Temple and Schur bounds for Cu₂Ni₂Cr as a 5-site fragment of the triangular lattice

Sites 1, 2 are Cu²⁺ (s = 1/2); sites 3, 4 are Ni²⁺ (s = 1); site 5 is Cr³⁺ (s = 3/2). H = Σ J Sᵢ·Sⱼ over 5 bonds (model values, cm⁻¹):
J = 20 on 1–3, 1–4, 2–3
J = 8 on 3–4, 4–5
Bound E(S), the lowest energy of total spin S, and find the ground state's spin.

Bounds are rounded outwards (lower ones down, upper ones up), and the squared elements w and the terms of Schur's sum are rounded up. Errors and differences come from the printed numbers.

With S(…) summing spins, H is H₀ = 20 S(1,2)·S₃ + 8 S(1,2,3,5)·S₄ plus V = 12 S₁·S₄ − 8 S₂·S₄. If S(1,2), S(1,2,3) and S(1,2,3,5) have spins a, b and c, H₀ has Kambe's levels ε = −10 a(a+1) + 10 b(b+1) − 4 c(c+1) + 4 S(S+1) − 28. Piece by piece,
  12 S₁·S₄ ≥ −12×(1/2)×(1 + 1) = −12
  −8 S₂·S₄ ≥ −8×(1/2)×1 = −4
So V ≥ −12 − 4 = −16.

By Weyl, a sector's nth level is at least its nth ε − 16; ρ is this bound for n = 2. Its first Kambe state has ⟨H⟩ = η ≥ E, where each bond of V adds J × projection factors × the dot product of the groups it joins. V's squared elements w to other states follow from 6j symbols, and only nonzero ones are listed. Temple gives E ≥ η − Σw/(ρ − η) if η < ρ. The Schur complement gives E ≥ L if L < ρ and Σ w/(ε − 16 − L) ≤ η − L.

S = 1/2, 7 multiplets: (a, b, c) = (1, 0, 3/2) at ε = −60, (1, 1, 3/2) at −40, (1, 1, 1/2) at −28, (0, 1, 3/2) at −20, …
  η = −60 + 0 + 0 = −60, and ρ = −56.
  To (1, 1, 3/2) at −40: w = (12 − 8)²×5/18 < 4.445
  To (1, 1, 1/2) at −28: w = (12 − 8)²×1/18 < 0.8889
  To (0, 1, 3/2) at −20: w = (12 + 8)²×5/36 < 55.56
  To (0, 1, 1/2) at −8: w = (12 + 8)²×1/36 < 11.12
  Temple: E ≥ −60 − 72.0139/4 ≥ −78.01, worse than Weyl's −76.
  Schur: L = −63.03 works, as 4.445/7.03 + 0.8889/19.03 + 55.56/27.03 + 11.12/39.03 ≤ 0.633 + 0.047 + 2.056 + 0.285 = 3.021 ≤ 3.03.

S = 3/2, 10 multiplets: (a, b, c) = (1, 0, 3/2) at ε = −48, (1, 1, 5/2) at −48, (1, 1, 3/2) at −28, (0, 1, 5/2) at −28, …
  η = −48 + 0 + 0 = −48. The lowest ε is degenerate, so Weyl's E ≥ −64 stands.

Diagonalization certifies −62.1801 ≤ E(1/2) ≤ −62.1800. Errors from that upper end, relative to η − E ≈ −60 + 62.18 = 2.18, with Schur and Ritz keeping the lowest Kambe states exactly:
  Weyl: ≥ −76 (634%)
  Temple: ≥ −78.01 (726%)
  1 state: ≥ −63.03 (39%), ≤ −60 (100%)
  2 states: ≥ −63.11 (43%), ≤ −60.22 (90%)
  3 states: ≥ −63.18 (46%), ≤ −60.25 (89%)
  5 states: ≥ −62.193 (0.60%), ≤ −62.134 (2.1%)
  6 states: ≥ −62.1843 (0.20%), ≤ −62.163 (0.78%)
Schur's bound holds at every size, but need not rise with it.

For other spins Weyl gives E(5/2) ≥ −44 from (1, 0, 3/2), E(7/2) ≥ −16 from (1, 1, 5/2), E(9/2) ≥ 32 from (1, 2, 7/2). That leaves S = 1/2 and 3/2 open. With every sector diagonalized, E(1/2) ≤ −62.18 and any other spin has E ≥ −55.589, so 1/2 is lowest, by at least 6.591 cm⁻¹.